20 free fermions in a polyomino of 14 squares

A · · B ·
C D E F ·
G H I J ·
K · L M N

A to N are unit squares. Spinless fermions fill the lowest 20 levels λₙ of the continuum −∇² in their union, which has hard walls. Bound each level and the total energy. Which level is sin πx sin πy?

Bounds are rounded outwards (lower ones down, upper ones up). Gaps and percentages come from the printed bounds.

With area 14, the Li–Yau bound on the sum is 2π×20²/14 ≥ 179.5. Cutting the region into rectangles, and freeing each side that isn't entirely wall, lowers every level. A rectangle's levels are π² times the sum of (half-waves/length)² along x and y:

piece | size | hard on | levels/π²
A, B | 1×1 | left, right, top | 1 + (1/2)² = 5/4; too high: 1 + (3/2)² = 13/4
CDEFGHIJ | 4×2 | left, right | (1/4)² + 0 = 1/16; (1/2)² + 0 = 1/4; (1/4)² + (1/2)² = 5/16; (1/2)² + (1/2)² = 1/2; (3/4)² + 0 = 9/16; (3/4)² + (1/2)² = 13/16; 1 + 0 = 1; (1/4)² + 1 = 17/16; (1/2)² + 1 = 5/4; 1 + (1/2)² = 5/4; (3/4)² + 1 = 25/16; (5/4)² + 0 = 25/16; (5/4)² + (1/2)² = 29/16; 1 + 1 = 2; too high: (3/2)² + 0 = 9/4
K | 1×1 | left, right, bottom | 1 + (1/2)² = 5/4; too high: 1 + (3/2)² = 13/4
LMN | 3×1 | left, right, bottom | (1/3)² + (1/2)² = 13/36; (2/3)² + (1/2)² = 25/36; 1 + (1/2)² = 5/4; too high: (4/3)² + (1/2)² = 73/36

Hard partitions raise every level:

piece | size | levels/π²
A, B, K | 1×1 | 1 + 1 = 2; too high: 1 + 2² = 5
CDEFGHIJ | 4×2 | (1/4)² + (1/2)² = 5/16; (1/2)² + (1/2)² = 1/2; (3/4)² + (1/2)² = 13/16; (1/4)² + 1 = 17/16; (1/2)² + 1 = 5/4; 1 + (1/2)² = 5/4; (3/4)² + 1 = 25/16; (5/4)² + (1/2)² = 29/16; 1 + 1 = 2; (1/4)² + (3/2)² = 37/16; (1/2)² + (3/2)² = 5/2; (3/2)² + (1/2)² = 5/2; (5/4)² + 1 = 41/16; too high: (3/4)² + (3/2)² = 45/16
LMN | 3×1 | (1/3)² + 1 = 10/9; (2/3)² + 1 = 13/9; 1 + 1 = 2; (4/3)² + 1 = 25/9; too high: (5/3)² + 1 = 34/9

Crouzeix–Raviart levels μₙ on triangles of diameter at most h give 1/λₙ ≤ 1/μₙ + (0.1893h)² (Liu). This proves λ₂₃ ≥ 27.6, which lets the Lehmann–Goerisch method turn 22 piecewise polynomial Ritz functions into lower bounds. Level by level, there are four lower bounds and two upper ones:

n | ≥ cut | ≥ enclosing 5×4 box | ≥ Liu | ≥ Lehmann | ≤ Ritz | ≤ partitioned
1 | 0.61 | 1.01 | 2.44 | 2.4630 | 2.4631 | 3.09
2 | 2.46 | 2.19 | 3.97 | 4.0011 | 4.0012 | 4.94
3 | 3.08 | 2.86 | 5.87 | 5.9284 | 5.9285 | 8.02
4 | 3.56 | 4.04 | 7.18 | 7.2594 | 7.2596 | 10.49
5 | 4.93 | 4.16 | 9.12 | 9.2599 | 9.2601 | 10.97
6 | 5.55 | 5.94 | 9.74 | 9.8947 | 9.8949 | 12.34
7 | 6.85 | 6.02 | 11.00 | 11.1701 | 11.1702 | 12.34
8 | 8.01 | 6.93 | 11.36 | 11.4821 | 11.4822 | 14.26
9 | 9.86 | 7.13 | 12.45 | 12.6278 | 12.6280 | 15.43
10 | 10.48 | 8.78 | 13.85 | 14.0539 | 14.0541 | 17.89
11 | 12.33 | 9.10 | 14.65 | 14.8562 | 14.8563 | 19.74
12 | 12.33 | 10.26 | 15.32 | 15.5498 | 15.5500 | 19.74
13 | 12.33 | 10.48 | 17.07 | 17.3571 | 17.3573 | 19.74
14 | 12.33 | 11.44 | 17.60 | 17.8897 | 17.8902 | 19.74
15 | 12.33 | 11.86 | 19.14 | 19.4858 | 19.4865 | 19.74
16 | 12.33 | 12.33 | 19.35 | 19.7391 | 19.7393 | 22.83
17 | 15.42 | 13.42 | 21.49 | 21.9761 | 21.9773 | 24.68
18 | 15.42 | 14.82 | 22.02 | 22.5253 | 22.5266 | 24.68
19 | 17.88 | 15.42 | 23.26 | 23.8062 | 23.8084 | 25.30
20 | 19.73 | 15.81 | 23.79 | 24.2939 | 24.3005 | 27.42

Below, bracketing sums the cut and partitioned columns, and the finer Liu row and the last row sum theirs. The other rows are separate runs. Rows with a polynomial degree use Lehmann–Goerisch and Ritz, on meshes that are plain or graded towards the re-entrant corners. Liu's totals are compared with the last upper bound.

method | size | total ≥ | total ≤ | gap/upper | time
bracketing | 5 and 5 pieces | 197 | 334 | 41% | –
Liu, h = 0.50 | 314 edges | 225.8 | – | 21% | 70 ms
Liu, h = 0.13 | 5288 edges | 280.6 | – | 1.8% | 0.7 s
degree 2 | 91 functions | no bound, as Ritz value 22 is 31.36 | 316.6 | – | 6 ms
degree 3 | 220 functions | 266 | 288 | 7.6% | 20 ms
degree 3, graded | 730 functions | 276 | 287 | 3.8% | 60 ms
degree 5, graded | 3546 functions | 285.619 | 285.635 | 0.0056% | 0.3 s

The function sin πx sin πy vanishes on every grid line, so 2π² = 19.739… is an exact level. Only the enclosure of λ₁₆ contains it, so it is that level, and simple. It has 14 nodal domains, where Courant's theorem allows 16.